Testing second-order perturbation theory for a quadratic-plus-quartic potential in three dimensions

(a) A particle in three dimensions has H = −∇² + V with V = r⁴/5 + 2r² (ħ²/2m = 1). E₀ is its lowest energy. Let C be the energy through second order in P = r⁴/5 + r². First order is too high and the second-order term is negative, which suggests E₀ ≥ C. Prove or refute this.
(b) E₀ is its lowest energy with angular momentum ℓ = 3. The rest is as in (a).

Bounds are rounded outwards (lower ones down, upper ones up), and in the proof C is rounded towards E₀. Gaps and percentages come from the rounded numbers as printed.

(a) The ground state has no node, so work among radial states. Here ∇²ψ = ψ″ + 2ψ′/r, with weight r².

Without P the state is φ = e^(−r²/2), at energy 3. Averaging over the normalized φ², ⟨rⁿ⁺²⟩/⟨rⁿ⟩ = (n + 3)/2, so ⟨r²⟩ = 3/2, ⟨r⁴⟩ = 15/4, ⟨r⁶⟩ = 105/8 and ⟨r⁸⟩ = 945/16. Then the first order is ⟨r⁴/5 + r²⟩ = 3/4 + 3/2 = 9/4. The correction gφ solves −∇²g + 2rg′ = −r⁴/5 − r² + 9/4, and matching powers gives g = −r⁴/40 − 3r²/8. The second order is
  ⟨g(P − 9/4)⟩ = ⟨−r⁸/200 − r⁶/10 − 51r⁴/160 + 27r²/32⟩ = −189/640 − 21/16 − 153/128 + 81/64 = −123/80
so C = 3 + 9/4 − 123/80 = 297/80 < 3.713.

For real W(r), integrating ‖ψ′ + Wψ‖² by parts gives H = A†A + U, with A = d/dr + W and U = V + div W − W², where div W = W′ + 2W/r (it is enough to treat ψ that vanish near r = 0). As A†A ≥ 0, E₀ ≥ inf U, and a number lies under U if the difference can be written with no negative term. With W = ar, U = r⁴/5 + (2 − a²)r² + 3a, and inf U is largest near a = 1.55. For W = 3r/2,
  div W = 9/2 and W² = 9r²/4
  U = r⁴/5 − r²/4 + 9/2
  U − 283/64 = r⁴/5 − r²/4 + 5/64 = (1/5)(r² − 5/8)² ≥ 0
so E₀ ≥ 283/64 > 4.421. That exceeds C, so the claim is true here.

Upper bound. The mean energy of any trial state is at least E₀. The state ψ = e^(−ar²/2) has ⟨rⁿ⁺²⟩/⟨rⁿ⟩ = (n + 3)/(2a), and kinetic energy 3a/2. So ⟨H⟩ = 3a/2 + 3/(4a²) + 3/a, which has a minimum near a = 1.62, and a = 8/5 gives E₀ ≤ 12/5 + 75/256 + 15/8 = 5847/1280 < 4.568.

So 4.421 ≤ E₀ ≤ 4.568, a gap of 3.2% of the zero-point energy. Numerically (uncertified) E₀ ≈ 4.5646. On the same scale the lower bound misses it by 3.1%, and the upper by 0.074%. C = 3.7125 lies below the numerical E₀ by 19% of that scale.

(b) Writing ψ = r³Yf(r), with Y a spherical harmonic, makes f a radial function in 9 dimensions, with ∇²f = f″ + 8f′/r and weight r⁸.

Without P the state is φ = e^(−r²/2), at energy 9. Averaging over the normalized φ², ⟨rⁿ⁺²⟩/⟨rⁿ⟩ = (n + 9)/2, so ⟨r²⟩ = 9/2, ⟨r⁴⟩ = 99/4, ⟨r⁶⟩ = 1287/8 and ⟨r⁸⟩ = 19305/16. Then the first order is ⟨r⁴/5 + r²⟩ = 99/20 + 9/2 = 189/20. The correction gφ solves −∇²g + 2rg′ = −r⁴/5 − r² + 189/20, and matching powers gives g = −r⁴/40 − 21r²/40. The second order is
  ⟨g(P − 189/20)⟩ = ⟨−r⁸/200 − 13r⁶/100 − 231r⁴/800 + 3969r²/800⟩ = −3861/640 − 16731/800 − 22869/3200 + 35721/1600 = −4707/400
so C = 9 + 189/20 − 4707/400 = 2673/400 < 6.683.

For real W(r), integrating ‖f′ + Wf‖² by parts gives H = A†A + U, with A = d/dr + W and U = V + div W − W², where div W = W′ + 8W/r (it is enough to treat f that vanish near r = 0). With W = ar, U = r⁴/5 + (2 − a²)r² + 9a, and inf U is largest near a = 1.74. For W = 5r/3,
  div W = 15 and W² = 25r²/9
  U = r⁴/5 − 7r²/9 + 15
  U − 128/9 = r⁴/5 − 7r²/9 + 7/9 = (7/36)(r² − 2)² + r⁴/180 ≥ 0
so E₀ ≥ 128/9 > 14.222. That exceeds C, so the claim is true here.

Upper bound. The state f = e^(−ar²/2) has ⟨rⁿ⁺²⟩/⟨rⁿ⟩ = (n + 9)/(2a), and kinetic energy 9a/2. So ⟨H⟩ = 9a/2 + 99/(20a²) + 9/a, which has a minimum near a = 1.80, and a = 9/5 gives E₀ ≤ 81/10 + 55/36 + 5 = 2633/180 < 14.628.

So 14.222 ≤ E₀ ≤ 14.628, a gap of 2.8% of the height above the bottom of the well. Numerically (uncertified) E₀ ≈ 14.6160. On the same scale the lower bound misses it by 2.7%, and the upper by 0.082%. C = 6.6825 lies below the numerical E₀ by 54% of that scale.